Temple's bound for BeH₄⁷⁺ as an uneven chain

Nuclei 1–5, of charges 1, 1, 4, 1, 1, are fixed on the z axis at 0, 0.6, 1.5, 2.4 and 3. An electron in ℝ³, at distances r₁, …, r₅ from them, has H = −½Δ − 1/r₁ − 1/r₂ − 4/r₃ − 1/r₄ − 1/r₅ in atomic units. We enclose its ground energy E from a trial function's mean ⟨H⟩ and variance σ².

Bounds are rounded outwards (lower ones down, upper ones up), and gaps come from the printed numbers. Each basis's ⟨H⟩ and Eckart's numerator are rounded up, and ρ and Eckart's denominator down.

The point group D∞h makes the sites within {1,5} and {2,4} equivalent. The distances, which the sums use unrounded, are
site | to 1 | to 2 | to 3 | to 4 | to 5 | others' charge/distance, summed | ⟨H⟩ in its 1s orbital
1 | 0 | 0.6 | 1.5 | 2.4 | 3 | 5.08 | −4.43
2 | 0.6 | 0 | 0.9 | 1.8 | 2.4 | 7.08 | −5.33
3 | 1.5 | 0.9 | 0 | 0.9 | 1.5 | 3.56 | −11.5

The ground state has no node, so the group leaves it unchanged, and all trial functions below are invariant too. If ρ is at most the next level of that symmetry, then ⟨(H−E)(H−ρ)⟩ ≥ 0, so E ≥ ⟨H⟩ − σ²/(ρ − ⟨H⟩) once ⟨H⟩ < ρ. Birman–Schwinger with N Sturmian shells on each of the 5 sites and a bounded tail certifies these floors under the first three such levels:
N | lowest | second | third | time
2 | −14.4 | −7.01 | −5.55 | 30 ms
4 | −12.3 | −5.78 | −3.97 | 20 ms
6 | −11.9 | −5.52 | −3.74 | 30 ms
8 | −11.7 | −5.44 | −3.68 | 30 ms
12 | −11.7 | −5.40 | −3.65 | 70 ms
20 | −11.58 | −5.376 | −3.634 | 0.4 s
So take ρ = −5.38.

As a first trial function u, add up
3e^(−1.5r₃²) + 10e^(−8r₃²) + 7e^(−50r₃²).
With T = −½Δ and V = T − H, normalized u has ⟨T⟩ = 7.06, ⟨V⟩ = 18.48, ‖Tu‖² = 193.67, 2⟨Tu,Vu⟩ = 562.85 and ⟨V²⟩ = 551.98. So ⟨H⟩ is in [−11.42, −11.41] and σ² = ‖Hu‖² − ⟨H⟩² ≈ 193.67 − 562.85 + 551.98 − 130.41, from unrounded integrals, is at most 52.4, which gives E ≥ −11.42 − 52.4/6.03 ≥ −20.2.

Now give each site Gaussians with exponents 0.4×2.5ʲ, j = 0–31 for s, 1–10 for p, 1–6 for d and 2–4 for f, and keep their combinations of that symmetry; the interval integrals take 5.0 s. Temple uses the Ritz vector, and Lehmann's bound is Temple's maximized over the basis, which grows in j or in angular momentum, whichever gives the smaller σ². The split is the percentage of σ² within 0.03 of a site, from 0.03 to 0.3, and beyond 0.3 (uncertified).
basis | size | ⟨H⟩ | σ² ≤ | split | Temple | Lehmann | its gap/(−E)
s, j≤3 | 12 | −10.88 | 65.5 | 40/53/7 | −22.8 | −12.7 | 16%
s, j≤6 | 21 | −11.541 | 46.0 | 88/12/<1 | −19.01 | −12.01 | 4.1%
s, j≤10 | 33 | −11.560 | 9.17 | 99/1/<1 | −13.05 | −11.74 | 1.6%
s, j≤15 | 48 | −11.5609 | 1.01 | 94/1/5 | −11.725 | −11.642 | 0.70%
s, j≤20 | 63 | −11.5609 | 0.158 | 62/9/29 | −11.587 | −11.585 | 0.21%
s, j≤25 | 78 | −11.5609 | 0.0701 | 15/20/65 | −11.573 | −11.572 | 0.096%
sp, j≤25 | 98 | −11.56315 | 0.0364 | 33/21/46 | −11.5691 | −11.5676 | 0.038%
spd, j≤25 | 116 | −11.56363 | 0.0107 | 93/2/5 | −11.5654 | −11.5653 | 0.014%
spd, j≤31 | 134 | −11.563634 | 0.00152 | 48/15/37 | −11.56388 | −11.56384 | 0.0018%
spdf, j≤31 | 140 | −11.563635 | 0.00141 | 49/14/37 | −11.56387 | −11.56384 | 0.0018%
In the last row Temple's bound is 0.00141/6.18 ≈ 0.00023 under ⟨H⟩, and beats the Sturmian floor −11.58.

Raising the top exponent from 3815 to 372529 divides σ² by 9.1 and lifts Temple's bound by 1.3, while the unrounded ⟨H⟩ moves by 9×10⁻⁵. A missing cusp costs variance in proportion to (charge × ψ)² at the site. The best ψ has |ψ| = 0.025 at {1,5}, |ψ| = 0.20 at {2,4} and |ψ| = 4.5 at {3}, which, counting every site, predicts shares of <1%, <1% and 100%; within 0.03 of the sites, the row s, j≤10 has <1%, <1% and 100%. In the row s, j≤6, Lehmann's vector cuts Temple's error, measured from −11.563635, 17-fold although only 17% of it is the wanted state; 83% is the last row's second Ritz state, at −5.37.

Leaving out some of the 140 functions moves the two unrounded bounds as follows:
left out | ⟨H⟩ rises by | Lehmann falls by
j>10 | 9.0×10⁻⁵ | 0.12
exponents up to 1 | 0.0017 | 0.00089
p | 3.6×10⁻⁵ | 0.00037
d | 4.8×10⁻⁵ | 0.00041
f | 1.0×10⁻⁶ | 6.0×10⁻⁶
those on {1,5} | 1.2×10⁻⁵ | 4.1×10⁻⁵
those on {2,4} | 0.0013 | 0.0019
those on {3} | 1.4 | 0.25

With ρ = −7.01 from N = 2, Temple's last gap would be 0.00031 in place of 0.00023. Ignoring symmetry, ρ couldn't exceed the first excited level, about −6.07 (uncertified), which would widen the gap at least 1.1-fold. Lehmann's method with two levels under ρ = −3.64 gives E ≥ −11.56379. Its floor for the second level of this symmetry, with the second Ritz value, puts that level in [−5.36889, −5.36859], which is [6.19474, 6.19520] above E. By Eckart's inequality, at most (⟨H⟩ − E)/(ρ − E) ≤ 0.00016/6.18 ≤ 2.6×10⁻⁵ of the last Ritz vector's squared norm lies outside the true state. Altogether −11.56379 ≤ E ≤ −11.563635.